Slowest relaxation of a stirred mixture of 2 species

N particles react by
2A ⇌ A + B, k = 3 forward, 6 back
2A ⇌ 2B, k = 2 forward, 8 back
at rates k·nn′/N, or k·n(n − 1)/N for like reactants. Bound the master equation's least nonzero decay rate Δ, over all compositions, as N → ∞.

All bounds are rounded outwards (lower ones down, upper ones up). The percentage width comes from the printed bounds.

Write dp/dt = −Hp/N. Detailed balance holds at A:B = 2:1, so H is similar to a sum of positive terms hᵢⱼ, one for each pair of particles. Two particles: H = [[10,−6,−16], [−6,6,0], [−4,0,16]] on AA,AB,BB. So a pair term has norm at most 22.325.

Upper bounds. The fractions obey a′ = −7a² + 6ab + 16b², b′ = 7a² − 6ab − 16b². Near an equilibrium, linear observables are eigenfunctions up to an error of order 1/√N, so each nonzero eigenvalue x of the linearized dynamics is at least Δ. Its matrix is minus the Jacobian. For example, by composition A:B,
2:1 has [[22,−44], [−22,44]]/3, x(x − 22) = 0, so Δ ≤ 22.

Lower bounds. H² sums products of pair terms that coincide (≥ 0), share one particle (T) or are disjoint (R ≥ 0). If T + tR ≥ κH for n particles and some fixed t, averaging over the n-subsets of N particles gives T + tR(n − 3)/(N − 3) ≥ κH(N − 2)/(n − 2). For large N the left side is at most H², so Δ ≥ κ/(n − 2). For n = 3, κ is the least generalized eigenvalue away from the zero mode. On the class of connected states on which H acts:
AAA,AAB,ABB,BBB: H = [[30,−12,−16,0], [−18,22,−12,−48], [−12,−6,28,0], [0,−4,0,48]], T = [[708,−336,−368,576], [−504,620,−216,−2112], [−276,−108,584,0], [72,−176,0,1536]], κ³ − 76κ² + 1852κ − 14624 = 0, κ = 19.32
So Δ ≥ 19.3.
For n = 4, t = 1, κ is the least generalized eigenvalue away from the zero mode. On the class of connected states on which H acts:
AAAA,AAAB,AABB,ABBB,BBBB: H = [[60,−18,−16,0,0], [−36,48,−24,−48,0], [−24,−18,50,−18,−96], [0,−12,−6,66,0], [0,0,−4,0,96]], T + R = [[3432,−1368,−912,1152,1536], [−2736,3144,−1200,−3792,2304], [−1368,−900,3000,−1224,−11520], [576,−948,−408,3864,0], [96,72,−480,0,7680]], κ = 43.56
So Δ ≥ 21.7.

Lower bounds on Δ as n grows. Knabe's version uses only the n-particle gap ε and the pair term's norm, and the other columns are κ/(n − 2):
n | largest matrix | gap ε of H ≥ | Knabe (ε − 22.325)/(n − 2) | t = 0 | t = 1 | t = 100 | seconds
3 | 4 | 29.01 | 6.685 | 19.3 | 19.3 | 19.3 | 0.01
4 | 5 | 58.03 | 17.8525 | 19.3 | 21.78 | 21.9963 | 0.01
5 | 6 | 87.69 | 21.7 | 19.3 | 21.86 | 21.9981 | 0.01
7 | 8 | 131.7 | 175/8 | 19.3 | 21.922 | 21.9990 | 0.01
10 | 11 | 197.7 | 21.9 | 19.3 | 21.952 | 21.9994 | 0.01
15 | 16 | 307.7 | 21.9 | 19.3 | 21.971 | 21.9996 | 0.02
25 | 26 | 527.8 | 21.9 | 19.3 | 21.983 | 21.9998 | 0.02

So 21.9998 ≤ Δ ≤ 22, a width of under 0.001% of the upper bound. A worst state (uncertified) at n = 25, t = 100 has mean composition 65:35%, against 67:33% for the best equilibrium above.